Casimir inequalities for a spin-3/2 Heisenberg strip with two sites, two hexagons and one octagon per cell

Each cell n ∈ ℤ has spins aₙ and bₙ of length 3/2 (ħ = 1), and

H = Σₙ [2 (aₙ·bₙ + aₙ·bₙ₊₁) + bₙ·aₙ₊₂].

Bound the ground-state energy per cell, e, in exact rationals by adding angular momenta.

Bounds are rounded outwards (lower ones down, upper ones up), but a fraction's decimal after ≈ is rounded to the nearest. The gap and percentages come from the printed bounds.

Averaged over n, let x = ⟨aₙ·bₙ⟩, y = ⟨aₙ·bₙ₊₁⟩ and z = ⟨bₙ·aₙ₊₂⟩, so that e = 2x + 2y + z. A block here is two groups of spins, with one coupling inside each and one between them. The pairs in a group of total length A add up to [A(A + 1) − Σs(s + 1)]/2, and groups of lengths A ≥ B have a scalar product in [−B(A + 1), AB]. A block's lowest level is a linear inequality on the means, and a linear program combines these.

Single bonds give x ≥ −15/4, y ≥ −15/4 and z ≥ −15/4, so e ≥ −15/2 − 15/2 − 15/4 = −75/4 = −18.75.

Blocks of three spins:
- a₁·(b₁ + b₂) ≥ −3/2×(3 + 1), so x + y ≥ −6 (the last optimum had −15/2).
- b₁·(a₁ + a₃) ≥ −3/2×(3 + 1), so x + z ≥ −6 (was −15/2).
- b₂·(a₁ + a₄) ≥ −3/2×(3 + 1), so y + z ≥ −6 (was −15/2).
Then e = (3/2)(x + y) + (1/2)(x + z) + (1/2)(y + z) ≥ −9 − 3 − 3 = −15. An optimal point is x = −3, y = −3, z = −3.

Blocks of four spins:
- b₂·(a₁ + a₂ + a₄) ≥ −3/2×(9/2 + 1), so x + y + z ≥ −33/4 (was −9).
Then e = (x + y) + (x + y + z) ≥ −6 − 33/4 = −57/4 = −14.25. An optimal point is x = −9/4, y = −15/4, z = −9/4. Such blocks of five or six gain nothing in x, y and z alone.

All two-group blocks of up to six among seven consecutive spins (ordered a₁, b₁, a₂, …), with 9 unknowns, stay at −57/4.

From above, take products of blocks in which two groups at full length are coupled to their least total spin. The projection theorem gives the moments, and a bond between blocks has their product. Periods of 1, 2, 3 and 4 cells were searched.
- Single spins, repeated every cell: point a₁ up and b₁ down. Then x = −9/4, y = −9/4 and z = −9/4, so e ≤ −45/4 = −11.25.
- Pairs: nothing lower was found.
- Up to five spins, repeated every four cells: couple a₁ + a₂ + a₄ (spin 9/2) with b₂ to total spin 3, pointing up, so that, for example, ⟨a₁·b₂⟩ = −11/4, ⟨aᶻ₁⟩ = 11/8 and ⟨bᶻ₂⟩ = −9/8; likewise b₁ + b₃ + b₄ with a₃, pointing down. Then x = (−2×121/64 − 2×11/4)/4 = −297/128, y = (−2×11/4 − 2×121/64)/4 = −297/128 and z = (−2×11/4 − 2×121/64)/4 = −297/128, so e ≤ −1485/128 ≈ −11.6016.

Numerically, weighted clusters of 6 spins certify e ≥ −14.619 (0.02 s for the best cluster tried), and a matrix-product state of bond dimension 32 certifies e ≤ −13.108 (1 s). The gap between the rational bounds −57/4 and −1485/128 is 2.65, about 20% of |e| ≈ 13.108.

The matrix-product state has x = −2.7458, y = −2.7128 and z = −2.1916 (uncertified). Its excess over −57/4, which includes its own error, is the sum of each inequality's slack times its multiplier:

inequality | slack | multiplier | product
x + y ≥ −6 | 0.5414 | 1 | 0.5414
x + y + z ≥ −33/4 | 0.5998 | 1 | 0.5998

These products, from the rounded means, add up to 1.1412.

With coupling J on the z bonds, e = 2x + 2y + Jz. The inequalities above give:

J | optimal x, y, z | e ≥
0 to 2 | −9/4, −15/4, −9/4 | −12 − (9/4)J
2 to 8 | −9/4, −9/4, −15/4 | −9 − (15/4)J